Density-matrix bounds for disulfane (HSSH) as its S–H bonds stretch, (6e, 6o)

The model geometry is C2, with these bond lengths in Å: S1–S2 2.07; S1–H1, S2–H2 1.36. Angle: H1–S1–S2 98°. Dihedral: H1–S1–S2–H2 −91°. From there S1–H1 and S2–H2 are set to r = 1.2, 1.36, 1.6, 2, 2.3, 2.7 and 3.4 Å, the pieces moving rigidly. At each point H is the Coulomb Hamiltonian of 6 electrons in the 6 natural orbitals of a ¹A CASSCF/def2-SVP solution, with 14 inner orbitals (7 a, 7 b) kept full. This finite model is defined by its integrals in double precision, and its lower bounds say nothing about the continuum.

Orbitals at 1.36 Å (C2 labels; main atomic weights):
1 (a): σ(S–H); S 3p 63%, H 1s 34%
2 (b): σ(S–H); S 3p 54%, H 1s 43%
3 (a): σ(S1–S2); S 3p 88%, H 1s 9%
4 (b): σ*(S1–S2); S 3p 76%, S 3s 15%
5 (a): σ*(S–H); H 1s 51%, S 3p 37%
6 (b): σ*(S–H); H 1s 48%, S 3p 47%

E(r) is H's lowest singlet eigenvalue, in millihartree (mEh) from −795.965 hartree. The correlation energy will mean its depth below the restricted Hartree–Fock solution of H that is reached from Φ, the closed-shell determinant of these orbitals with most weight in that state. How do the lower bounds hold up along this path, and do MP2 or coupled cluster fall below them?

Energy bounds are rounded outwards (lower ones down, upper ones up), and MP2, CCSD and CCSD(T) energies towards E. The bounds' gaps, and the percentages that follow, come from the printed numbers.

⟨H⟩ is linear in the one- and two-electron density matrices (the moments), so its minimum under conditions that every state obeys is a lower bound, here certified in interval arithmetic. The minimizing moments are called the optimum. With annihilators a, occupations n = a†a and their total N, ⟨B†B⟩ ≥ 0 for any linear combination B of monomials aa (D), a†a† (Q) or a†a (G). For aaa (T1) or a†aa (T2), the three-electron terms cancel in ⟨B†B + BB†⟩ ≥ 0. The moments are spin-invariant, and obey the sum rules ⟨X(N − 6)⟩ = ⟨XS_z⟩ = 0 for X = 1 or a†a.

Full CI gives the trial state Ψ (¹A), which is numerically exact, so the gaps below are the lower bounds' own slack.
r | natural occupations | weight of Φ | correlation energy | E ≤
1.2 Å | 1.99 1.99 1.97 0.03 0.01 0.01 | 0.97 | 40.8 | −16.063
1.36 Å | 1.98 1.98 1.97 0.03 0.02 0.02 | 0.96 | 48.9 | −48.614
1.6 Å | 1.97 1.95 1.95 0.05 0.05 0.03 | 0.94 | 65.2 | −15.716
2 Å | 1.97 1.84 1.84 0.16 0.16 0.03 | 0.83 | 108 | 77.322
2.3 Å | 1.97 1.69 1.69 0.31 0.31 0.03 | 0.70 | 152 | 126.639
2.7 Å | 1.96 1.45 1.45 0.55 0.55 0.04 | 0.51 | 222 | 159.779
3.4 Å | 1.97 1.14 1.14 0.86 0.86 0.03 | 0.28 | 328 | 172.748

Lower bounds, with each gap as a share of the correlation energy:
r | DQ | DQG | DQG+T1 | DQG+T1+T2
1.2 Å | −58.4 (104%) | −17.708 (4.0%) | −16.149 (0.21%) | −16.070 (0.017%)
1.36 Å | −105.8 (117%) | −50.421 (3.7%) | −48.758 (0.29%) | −48.630 (0.033%)
1.6 Å | −155.0 (214%) | −17.84 (3.3%) | −15.996 (0.43%) | −15.749 (0.051%)
2 Å | −225 (280%) | 74.62 (2.5%) | 76.676 (0.60%) | 77.249 (0.068%)
2.3 Å | −216 (225%) | 123.64 (2.0%) | 125.820 (0.54%) | 126.548 (0.060%)
2.7 Å | −184 (155%) | 156.31 (1.6%) | 159.086 (0.31%) | 159.681 (0.044%)
3.4 Å | −139 (95%) | 170.853 (0.58%) | 172.454 (0.090%) | 172.717 (0.0095%)
mean seconds | 0.03 | 0.06 | 0.1 | 0.5

Next is the DQG optimum, uncertified. An eigenvalue is the least value of a condition's mean square over B with coefficients of norm 1 (– if above −10⁻⁵).
r | DQG gap | largest difference from Ψ's occupations | T1 eigenvalue | T2 eigenvalue | gap closed by T1
1.2 Å | 1.645 | 0.0010 | −0.0017 | −0.0026 | 95%
1.36 Å | 1.807 | 0.0021 | −0.0022 | −0.0034 | 92%
1.6 Å | 2.124 | 0.0029 | −0.0034 | −0.0051 | 87%
2 Å | 2.702 | 0.0042 | −0.0053 | −0.0083 | 76%
2.3 Å | 2.999 | 0.0050 | −0.0081 | −0.013 | 73%
2.7 Å | 3.469 | 0.0046 | −0.046 | −0.076 | 80%
3.4 Å | 1.895 | 0.030 | −0.072 | −0.12 | 84%

At 1.36 Å, Ψ has the leading weights |222000⟩ 0.963, |220200⟩ 0.0083, |112011⟩ 0.0075 (digits are occupations of that point's natural orbitals, in order). The DQG optimum violates T2, for example on orbitals 1 [σ(S–H)], 3 [σ(S1–S2)] and 4 [σ*(S1–S2)]. Take B₁ = a†₃↓a₄↑a₁↑ and B₂ = a†₃↓a₄↑a₃↑ (braces are anticommutators).
rounded mean of | Ψ | DQG
{B₁†, B₁} = n₁↑(1−n₃↓)n₄↑ + (1−n₁↑)n₃↓(1−n₄↑) = n₃↓ − n₁↑n₃↓ + n₁↑n₄↑ − n₃↓n₄↑ | 0.0168 | 0.0163
{B₂†, B₂} = n₃↑(1−n₃↓)n₄↑ + (1−n₃↑)n₃↓(1−n₄↑) | 0.0036 | 0.0019
{B₁†, B₂} = [(1−n₃↓)n₄↑ − n₃↓(1−n₄↑)]a†₁↑a₃↑ = −(n₃↓ − n₄↑)a†₁↑a₃↑ | −0.0075 | −0.0064
In the last column the cross term's size exceeds the Cauchy–Schwarz limit √(0.0163×0.0019) = 0.0056. For B = B₁ + 2B₂, ⟨B†B + BB†⟩ = 0.0163 + 4×0.0019 − 4×0.0064 = −0.0017, against 0.0012 in Ψ. Alone, this 2×2 block gives E ≥ −50.364, closing 3.2% of the gap.

That optimum also violates T1, for example on orbitals 2 [σ(S–H)], 3 [σ(S1–S2)], 4 [σ*(S1–S2)] and 5, 6 [σ*(S–H)]. Take B₁ = a₆↑a₅↓a₃↑, B₂ = a₆↓a₄↑a₂↑ and B₃ = a₅↓a₄↑a₃↑, with {B₁†, B₂} = 0.
rounded mean of | Ψ | DQG
{B₁†, B₁} = n₃↑n₅↓n₆↑ + (1−n₃↑)(1−n₅↓)(1−n₆↑) = 1 − n₃↑ − n₅↓ − n₆↑ + n₃↑n₅↓ + n₃↑n₆↑ + n₅↓n₆↑ | 0.0155 | 0.0146
{B₂†, B₂} = n₂↑n₄↑n₆↓ + (1−n₂↑)(1−n₄↑)(1−n₆↓) | 0.0072 | 0.0059
{B₃†, B₃} = n₃↑n₄↑n₅↓ + (1−n₃↑)(1−n₄↑)(1−n₅↓) | 0.0034 | 0.0025
{B₁†, B₃} = −[n₃↑n₅↓ − (1−n₃↑)(1−n₅↓)]a†₆↑a₄↑ = (1 − n₃↑ − n₅↓)a†₆↑a₄↑ | −0.0054 | −0.0061
{B₂†, B₃} = [n₄↑ + (1−n₄↑)]a†₂↑a†₆↓a₅↓a₃↑ = a†₂↑a†₆↓a₅↓a₃↑ | 0.0028 | 0.0028
For B = B₁ − B₂ + 2B₃, the last column gives ⟨B†B + BB†⟩ = 0.0146 + 0.0059 + 4×0.0025 − 4×0.0061 − 4×0.0028 = −0.0051, against 0.0035 in Ψ. Alone, this 3×3 block gives E ≥ −50.400, closing 1.2% of the gap.

At 2.7 Å, where the DQG gap is largest in mEh, Ψ has the leading weights |222000⟩ 0.514, |211110⟩ 0.194, |220200⟩ 0.072. The DQG optimum violates T2, for example on orbitals 2, 3 [σ(S–H)] and 4 [σ*(S–H)]. Take B₁ = a†₃↓a₄↑a₂↑ and B₂ = a†₂↓a₄↑a₃↑.
rounded mean of | Ψ | DQG
{B₁†, B₁} = n₂↑(1−n₃↓)n₄↑ + (1−n₂↑)n₃↓(1−n₄↑) = n₃↓ − n₂↑n₃↓ + n₂↑n₄↑ − n₃↓n₄↑ | 0.147 | 0.207
{B₂†, B₂} = (1−n₂↓)n₃↑n₄↑ + n₂↓(1−n₃↑)(1−n₄↑) | 0.060 | 0.001
{B₁†, B₂} = −[n₄↑ + (1−n₄↑)]a†₂↑a†₂↓a₃↓a₃↑ = −a†₂↑a†₂↓a₃↓a₃↑ | −0.093 | −0.090
In the last column the cross term's size exceeds the Cauchy–Schwarz limit √(0.207×0.001) = 0.014. For B = B₁ + 2B₂, ⟨B†B + BB†⟩ = 0.207 + 4×0.001 − 4×0.090 = −0.149, against 0.015 in Ψ. Alone, this 2×2 block gives E ≥ 156.83, closing 15% of the gap.

That optimum also violates T1, for example on orbitals 2, 3 [σ(S–H)] and 5 [σ*(S–H)]. Take B₁ = a₅↑a₃↓a₃↑ and B₂ = a₅↑a₂↓a₂↑.
rounded mean of | Ψ | DQG
{B₁†, B₁} = n₃↑n₃↓n₅↑ + (1−n₃↑)(1−n₃↓)(1−n₅↑) = 1 − n₃↑ − n₃↓ − n₅↑ + n₃↑n₃↓ + n₃↑n₅↑ + n₃↓n₅↑ | 0.146 | 0.206
{B₂†, B₂} = n₂↑n₂↓n₅↑ + (1−n₂↑)(1−n₂↓)(1−n₅↑) | 0.059 | 0.000
{B₁†, B₂} = [n₅↑ + (1−n₅↑)]a†₃↑a†₃↓a₂↓a₂↑ = a†₃↑a†₃↓a₂↓a₂↑ | 0.093 | 0.090
For B = B₁ − 2B₂, the last column gives ⟨B†B + BB†⟩ = 0.206 + 4×0.000 − 4×0.090 = −0.154, against 0.010 in Ψ. Alone, this 2×2 block gives E ≥ 156.82, closing 15% of the gap.

At 3.4 Å, Ψ has the leading weights |222000⟩ 0.276, |211110⟩ 0.239, |220200⟩ 0.161. The DQG optimum violates T2, for example on orbitals 2 [σ(S–H)] and 4, 5 [σ*(S–H)]. Take B₁ = a†₅↓a₄↑a₂↑ and B₂ = a†₄↓a₅↑a₂↑.
rounded mean of | Ψ | DQG
{B₁†, B₁} = n₂↑n₄↑(1−n₅↓) + (1−n₂↑)(1−n₄↑)n₅↓ = n₅↓ + n₂↑n₄↑ − n₂↑n₅↓ − n₄↑n₅↓ | 0.326 | 0.250
{B₂†, B₂} = n₂↑(1−n₄↓)n₅↑ + (1−n₂↑)n₄↓(1−n₅↑) | 0.005 | 0.005
{B₁†, B₂} = −[n₂↑ + (1−n₂↑)]a†₄↑a†₄↓a₅↓a₅↑ = −a†₄↑a†₄↓a₅↓a₅↑ | −0.036 | −0.117
In the last column the cross term's size exceeds the Cauchy–Schwarz limit √(0.250×0.005) = 0.035. For B = B₁ + 2B₂, ⟨B†B + BB†⟩ = 0.250 + 4×0.005 − 4×0.117 = −0.198, against 0.202 in Ψ. Alone, this 2×2 block, the better of two tried, gives E ≥ 171.040, closing 9.9% of the gap.

MP2, CCSD (iterated from the CISD amplitudes) and CCSD(T) are floating-point values for the same H, on the restricted Hartree–Fock solution that Φ relaxes to. A value below a lower bound is marked with the first rung that shows it. A – means that the method was not run, the reference being too poor, or did not converge. Unmarked values lie above E.
r | HOMO–LUMO gap (hartree) | MP2 | CCSD | CCSD(T)
1.2 Å | 0.84 | −2.7 | −16.037 | −16.051
1.36 Å | 0.83 | −31.7 | −48.575 | −48.594
1.6 Å | 0.78 | 9.1 | −15.642 | −15.673
2 Å | 0.50 | 125.0 | 77.491 | 77.435
2.3 Å | 0.38 | 198.9 | 126.87 | 126.805
2.7 Å | 0.28 | 265.7 | 158.71 < DQG+T1 | 158.62 < DQG+T1
3.4 Å | 0.19 | 298.9 | – | –
CCSD is below this H's exact energy at 2.7 Å, by at least 159.681 − 158.71 = 0.971 mEh (0.44% of the correlation energy). CCSD(T) is below this H's exact energy at 2.7 Å, by at least 159.681 − 158.62 = 1.061 mEh (0.48% of the correlation energy).

One point's lower bound and another's upper bound enclose E(3.4 Å) − E(1.36 Å), which the trial energies put at 221.362.
conditions | at least | at most | width over that
DQG | 170.853 − (−48.614) = 219.467 | 172.748 − (−50.421) = 223.169 | 1.7%
DQG+T1 | 172.454 − (−48.614) = 221.068 | 172.748 − (−48.758) = 221.506 | 0.20%
DQG+T1+T2 | 172.717 − (−48.614) = 221.331 | 172.748 − (−48.630) = 221.378 | 0.021%
DQG proves that 1.36 Å is the lowest of these points in this orbital space, whereas DQ cannot rule out 1.2 Å, 1.6 Å, 2 Å, 2.3 Å, 2.7 Å or 3.4 Å.